Closed-walk bounds for the Γ-matrix Kitaev model on the bilayer square-octagon lattice, K = (2, 1, 3)

Spins 3/2, each with five anticommuting Hermitian matrices Γ that square to 1, sit on the infinite bilayer square-octagon lattice. Its 2D cell has eight sites (A1 to A8), and A3(0,−1) is A3 shifted by (0,−1) cells. Each cell's 16 bonds form three symmetry classes:
class 1, K₁ = 2: A1–A2, A1–A4, A2–A3, A3–A4, A5–A6, A5–A7, A6–A8, A7–A8 (in a layer, making squares)
class 2, K₂ = 1: A1–A3(0,−1), A2–A4(−1,0), A5–A8(0,1), A6–A7(1,0) (in a layer, making dimers)
class 3, K₃ = 3: A1–A8, A2–A7, A3–A5, A4–A6 (rungs, making dimers)
A site uses a different Γ for each of its bonds in H = Σ K ΓᵢΓⱼ. Bound the ground-state energy per site, e, without assuming a flux sector.

Bounds are rounded outwards (lower ones down, upper ones up), and any percentage after “over” down. Gaps come from the printed bounds.

Kitaev's mapping turns H into free Majorana fermions with conserved bond signs uᵢⱼ = −uⱼᵢ = ±1. For the best signs, e = −⟨|ε|⟩/2, averaged over the eigenvalues ε of Mᵢⱼ = iKuᵢⱼ. Row sums show |ε| ≤ 8. The moments μₙ = ⟨εⁿ⟩ count closed walks, and odd loops cancel against their reverses. Let w₁, w₂, w₃, w₄, w₅, w₆, w₇ be the mean product of iu around these loops, from −1 (π flux) to 1:
w₁: A1–A2–A7–A8, four squares a cell
w₂: A1–A2–A3–A4, two squares a cell
w₃: A1–A8–A5(0,−1)–A3(0,−1), two squares a cell
w₄: A1–A4–A3–A2–A7–A8, eight hexagons a cell
w₅: A1–A2–A7–A8–A6–A4, four hexagons a cell
w₆: A1–A2–A3–A5–A6–A8, four hexagons a cell
w₇: A1–A2–A7–A8–A5(0,−1)–A3(0,−1), eight hexagons a cell
With ΣK² = 18 at A1,
  μ₂ = 18
  μ₄ = 534 + 144w₁ + 32w₂ + 18w₃
  μ₆ = 18564 + 9936w₁ + 2688w₂ + 1404w₃ + 1728w₄ + 864w₅ + 864w₆ + 432w₇
  μ₈ = 705032 + 547488w₁ + 164864w₂ + 85176w₃ + 179712w₄ + 95616w₅ + 85248w₆ + 51264w₇ + 26272v
where −1 ≤ v ≤ 1 averages the 60 further loops a cell that 8 steps can trace.

Cauchy–Schwarz gives e ≥ −√μ₂/2 ≥ −2.1214. An even polynomial that touches t = |ε| from above at 4 and 8 uses more:
  180224 + 19200t² − 192t⁴ + t⁶ − 110592t = (t − 4)²(t − 8)²(176 + 24t + t²) ≥ 0.
Averaging gives 110592⟨|ε|⟩ ≤ 441860 − 17712w₁ − 3456w₂ − 2052w₃ + 1728w₄ + 864w₅ + 864w₆ + 432w₇, which is at most 468968, at w₁ = −1, w₂ = −1, w₃ = −1, w₄ = 1, w₅ = 1, w₆ = 1 and w₇ = 1. So e ≥ −58621/27648 > −2.1203.

For a trial sector, take u = 1 along each bond as listed, but −1 on A5–A6, repeated in every cell. Then w₁ = −1, w₂ = −1, w₃ = −1, w₄ = 1, w₅ = 1, w₆ = −1 and w₇ = 1, and this sector has μ₄ = 340 and μ₆ = 6696. Hölder's inequality gives e ≤ −√(μ₂³/μ₄)/2 ≤ −2.0708, and polynomials under |ε| of degree 8, 12 and 60 give −2.1075, −2.1079 and −2.1079. An uncertified band sum is −2.1080.

Any even polynomial above |ε| on [0, 8] bounds e from below once every loop is given its worst flux. A linear program picks one of each degree, and Sturm's theorem checks it. The last two columns describe the uncertified optimum, and like the gap they use the loop relations.
degree | loop types | e ≥ | with loop relations | relative gap to −2.1079 | touches at t | w₁, w₂, w₃, w₄
2 | 0 | −2.1214 | −2.1214 | 0.64% | 4.2 | –
4 | 3 | −2.1150 | −2.1150 | 0.34% | 4.2, 8.0 | −1, −1, −1
6 | 7 | −2.1150 | −2.1081 | 0.0095% | 3.7, 4.7 | −1, −1, −1, 1
8 | 17 | −2.1150 | −2.1080 | 0.0047% | 3.7, 4.7, 8.0 | −1, −1, −1, 1
10 | 48 | −2.1150 | −2.1080 | 0.0047% | 3.7, 4.3, 4.7 | −1, −1, −1, 1
12 | 184 | −2.1150 | −2.1080 | 0.0047% | 3.7, 4.2, 4.7 | −1, −1, −1, 1
Loops of types 2 and 5 merge into one of type 6, whose sign is their product. That relation requires −w₂ + w₅ + w₆ ≤ 1. Without the relations, the optimum at degree 6 has w₂ = −1, w₅ = 1 and w₆ = 1, which makes the left side 3.

The best lower bound is the table's entry for degree 8 with loop relations, from a separate polynomial that isn't printed. So −2.1080 ≤ e ≤ −2.1079. At degree 12 with the loop relations, w₁ ≥ −0.99 would force e ≥ −2.1068, so over 99% of those squares have π flux; and w₂ ≥ −0.99 would force e ≥ −2.1077, so over 99% of those squares have π flux; and w₃ ≥ −0.98 would force e ≥ −2.1077, so over 99% of those squares have π flux. Only w₁, w₂ and w₃ were tested in this way.